Periodic minorants for the fluxonium potential 0.5φ² + 2 cos φ − 0.2 cos 2φ

A Josephson junction shunted by an inductor, at half a flux quantum, has H = 4n² + V in units of its charging energy, with V = 0.5φ² + 2 cos φ − 0.2 cos 2φ. Here n = −i d/dφ, and φ runs over the whole line. Bound the two lowest levels, E₀ and E₁.

Bounds, including those on π² and E₁ − E₀, are rounded outwards (lower ones down, upper ones up). Gaps come from the printed numbers.

Replacing the cosines by −2.2 leaves an oscillator of frequency √8, so E₀ ≥ −0.79 and E₁ ≥ 2.04. To do better, take a whole number M, put z = cos(φ/M), and keep the first J of the positive terms in φ² = M²[2(1 − z) + (1/3)(1 − z)² + (4/45)(1 − z)³ + …], for |φ| ≤ πM. Neumann cuts at ±πM only lower the levels, so in each parity the lesser of the inner level and the least V outside is a lower bound. With M = 2, V > 17.4 outside, as π² > 9.8, and J = 1 gives V ≥ −1.6z⁴ + 5.6z² − 4z + 1.8 inside. The inner problem's lowest even and odd states ψ have the sign of a factor G, so μₜ = ∫zᵗGψ dφ are moments of a positive measure (Handy and Bessis). Write (H − E)Gh(z) = GR, with primes for d/dz. Then ∫GRψ dφ = 0 is their recursion.
For E₀, with G = 1 and μ₀ = 1:
  R = (z² − 1)h″ + zh′ + (−1.6z⁴ + 5.6z² − 4z + 1.8 − E)h
  −1.6μₜ₊₄ + 5.6μₜ₊₂ − 4μₜ₊₁ + [0.2(5t² + 9) − E]μₜ − t(t − 1)μₜ₋₂ = 0
  μ₄ = 1.125 − 0.625E − 2.5μ₁ + 3.5μ₂
  μ₅ = 1.75μ₁ − 0.625Eμ₁ − 2.5μ₂ + 3.5μ₃
  μ₆ = (43 − 35E − 140μ₁ + 254μ₂ − 10Eμ₂ − 40μ₃)/16
At E = 1.86,
  h = z⁴ − 5z³ − 2z² + 17z + 14.8
  h′ = 4z³ − 15z² − 4z + 17
  h″ = 12z² − 30z − 4
  R = −1.6z⁸ + 8z⁷ + 8.8z⁶ − 59.2z⁵ + 1.06z⁴ + 58.5z³ − 5z² − 13.22z + 3.112
R is positive for −1 < z < 1, with minimum 0.10 at z ≈ 0.337. As h > 0 too, the local energy E + R/h exceeds E, and E₀ > 1.86 (Barta).
For E₁, with G = sin(φ/4) and μ₀ = 1:
  R = (z² − 1)h″ + (2z + 1)h′ + (−1.6z⁴ + 5.6z² − 4z + 2.05 − E)h
  −1.6μₜ₊₄ + 5.6μₜ₊₂ − 4μₜ₊₁ + [0.05(20t² + 20t + 41) − E]μₜ + tμₜ₋₁ − t(t − 1)μₜ₋₂ = 0
  μ₄ = (41 − 20E − 80μ₁ + 112μ₂)/32
  μ₅ = (20 + 81μ₁ − 20Eμ₁ − 80μ₂ + 112μ₃)/32
  μ₆ = (207 − 140E − 480μ₁ + 1106μ₂ − 40Eμ₂ − 160μ₃)/64
At E = 3.146,
  h = z⁶ + 10z⁵ − 3z⁴ − 42z³ + 12.8z² + 138.4z + 101.93
  h′ = 6z⁵ + 50z⁴ − 12z³ − 126z² + 25.6z + 138.4
  h″ = 30z⁴ + 200z³ − 36z² − 252z + 25.6
  R = −1.6z¹⁰ − 16z⁹ + 10.4z⁸ + 119.2z⁷ − 36.376z⁶ − 149.6z⁵ + 39.88z⁴ + 53.872z³ − 10.0208z² − 5.0064z + 1.08472
R is positive for −1 < z < 1, with minimum 0.053 at z ≈ −0.473. Also h > 0, so E₁ > 3.146.

The table has the best bounds found for other M and J too, each with an exactly checked h. Diagonalization guides the choice of M, E and the highest moment, and the times leave out the lower orders run first. The gap is from E₀'s lower bound to its best upper bound, which is given below, relative to E₁ − E₀ ≈ 1.52.

M | J | highest moment in either parity | E₀ ≥ | E₁ ≥ | gap | seconds
2 | 1 | 12 | 1.97 | 3.15 | 0.13 | 0.2
2 | 2 | 12 | 2.118 | 3.53 | 0.030 | 0.2
3 | 1 | 16 | 2.084 | 3.45 | 0.052 | 0.3
3 | 3 | 20 | 2.1612 | 3.6721 | 0.0012 | 0.4
4 | 4 | 32 | 2.162922 | 3.67829 | 3.2×10⁻⁵ | 1
5 | 8 | 40 | 2.1629705011 | 3.678491420 | 6.3×10⁻⁹ | 3

For M = 3 and J = 3 the potential is −6.4z⁶ + 9.6z⁴ + 7.6z³ − 0.9z² − 19.2z + 11.1. Moments up to z⁸, z¹², z¹⁶ and z²⁰ give E₀ ≥ 1.56, 2.134, 2.1609 and 2.1612.

From above, a Gaussian of variance v, and φ times it, have the energies
  1/v + 0.5v + 2 exp(−0.5v) − 0.2 exp(−2v)
  3/v + 1.5v + 2(1 − v) exp(−0.5v) − 0.2(1 − 4v) exp(−2v)

oscillator states of each parity | v | E₀ ≤ | E₁ ≤
1 | 2 | 2.233 | 3.79
4 | 1 | 2.163000 | 3.67871
12 | 1 | 2.1629705106 | 3.678491455
45 | 0.6 | 2.1629705107 | 3.678491455

So the best bounds put the transition energy E₁ − E₀ in [1.5155209094, 1.5155209539].